Weighted Anderson clusters for the spin-(½, 3/2) Heisenberg comb on a J₁–J₂ backbone

Each cell n ∈ ℤ has spins aₙ and bₙ of lengths ½ and 3/2 (ħ = 1), and

H = Σₙ [aₙ·aₙ₊₁ + 1.5 aₙ·bₙ + aₙ·aₙ₊₂].

Bound the ground-state energy per cell, e, by sharing each coupling among its copies in a finite cluster, equally and then optimally.

Gaps come from the printed, rounded bounds.

If the translates of K add up to H, then e is at least K's lowest level. All bounds are verified and rounded outwards. On the consecutive sites a₁, b₁, a₂, b₂, a₃ (written a₁…a₃), equal shares give

K = (1/2) (a₁·a₂ + a₂·a₃) + (3/4) (a₁·b₁ + a₂·b₂) + a₁·a₃.

The sectors of K begin at −2.157 for total spin ½ (6 multiplets), −2.182 for 3/2 (8), −2.202 for 5/2 (7), −0.693 for 7/2 (4) and 1.625 for 9/2 (1). So e ≥ −2.202.

The lowest multiplet has ⟨a₁·a₂⟩ = 0.06 and ⟨a₂·a₃⟩ = −0.18; ⟨a₁·b₁⟩ = −1.08 and ⟨a₂·b₂⟩ = −1.23. To first order, moving part of a positive coupling to a copy with a higher mean raises the level. Optimizing and rounding gives

K = 0.65 a₁·a₂ + 0.35 a₂·a₃ + 1.4 a₁·b₁ + 0.1 a₂·b₂ + a₁·a₃.

The sectors of K begin at −2.131 for total spin ½, −2.135 for 3/2, −2.131 for 5/2, −1.931 for 7/2 and 1.625 for 9/2. So e ≥ −2.135.

Matrix-product states of bond dimension χ give e ≤ −1.974 (χ = 2), −2.001 (χ = 4), −2.015 (χ = 8), −2.025 (χ = 16), −2.029 (χ = 32) and −2.032 (χ = 48). For 6 of the 9 clusters tried, picked by their results, the table has the lower bound with equal shares, that level's total spin, and the bound with optimized shares. A gap is the distance to −2.032 as a fraction of |e| ≈ 2.032.

cluster | spins | states | equal shares | total spin | gap | optimized | gap | time
a₁…a₃ | 5 | 128 | −2.202 | 5/2 | 8.4% | −2.135 | 5.1% | 0.03 s
a₁…b₃ | 6 | 512 | −2.149 | 1 | 5.8% | −2.116 | 4.1% | 0.03 s
a₁…a₄ | 7 | 1024 | −2.156 | 3/2 | 6.1% | −2.107 | 3.7% | 0.1 s
a₁…b₄ | 8 | 4096 | −2.128 | 0 | 4.7% | −2.105 | 3.6% | 0.4 s
a₁…a₅ | 9 | 8192 | −2.106 | ½ | 3.6% | −2.077 | 2.2% | 2 s
b₁…b₅ | 9 | 16384 | −2.128 | 3/2 | 4.7% | −2.105 | 3.6% | 2 s

So −2.077 ≤ e ≤ −2.032. The lower bound comes from the row a₁…a₅, whose shares are listed below. The cluster b₁…b₅, which cuts a₁·a₂, a₁·b₁, a₀·a₂, a₁·a₃ on the left and a₅·a₆, a₄·a₆, a₅·a₇ on the right, leaves an optimized gap of 0.073, which is 1.6 times the 0.045 of a₁…a₅, which cuts a₀·a₁, a₋₁·a₁, a₀·a₂ on the left and a₅·a₆, a₅·b₅, a₄·a₆, a₅·a₇ on the right. On a₁…a₄ optimizing gains 0.049. With the rest kept equal, reweighting aₙ·aₙ₊₁ and aₙ·aₙ₊₂ alone recovers 98% of the unrounded gain; aₙ·bₙ alone, 10% (separate gains need not add up).

On a₁…a₅, the rounded shares below, listed from left to right, prove e ≥ −2.077. At the optimum, some state of the lowest level gives all copies of a term one mean. The means are uncertified.

term | copies' means at equal shares | new shares | common mean at the optimum | trial state
aₙ·aₙ₊₁ | −0.01, −0.09, 0.04, −0.20 | 0.18, 0.34, 0.36, 0.12 | −0.064 | −0.064
aₙ·bₙ | −1.22, −1.22, −1.15, −1.20 | 0.13, 0.17, 0.98, 0.22 | −1.206 | −1.212
aₙ·aₙ₊₂ | −0.21, −0.22, −0.30 | 0.44, 0.2, 0.36 | −0.204 | −0.150

With coupling J on aₙ·aₙ₊₁ and aₙ·aₙ₊₂, the cluster a₁…a₃ has these rounded best shares. The upper bounds use χ ≤ 16.

J | equal-share bound | shares of aₙ·aₙ₊₁ | aₙ·bₙ | e ≥ | e ≤
0.25 | −1.926 | 0.15, 0.1 | 1.2, 0.3 | −1.920 | −1.901
0.5 | −1.999 | 0.3, 0.2 | 1.25, 0.25 | −1.981 | −1.935
1.5 | −2.462 | 0.95, 0.55 | 1.5, 0 | −2.338 | −2.138
2 | −2.758 | 1.25, 0.75 | 1.5, 0 | −2.555 | −2.272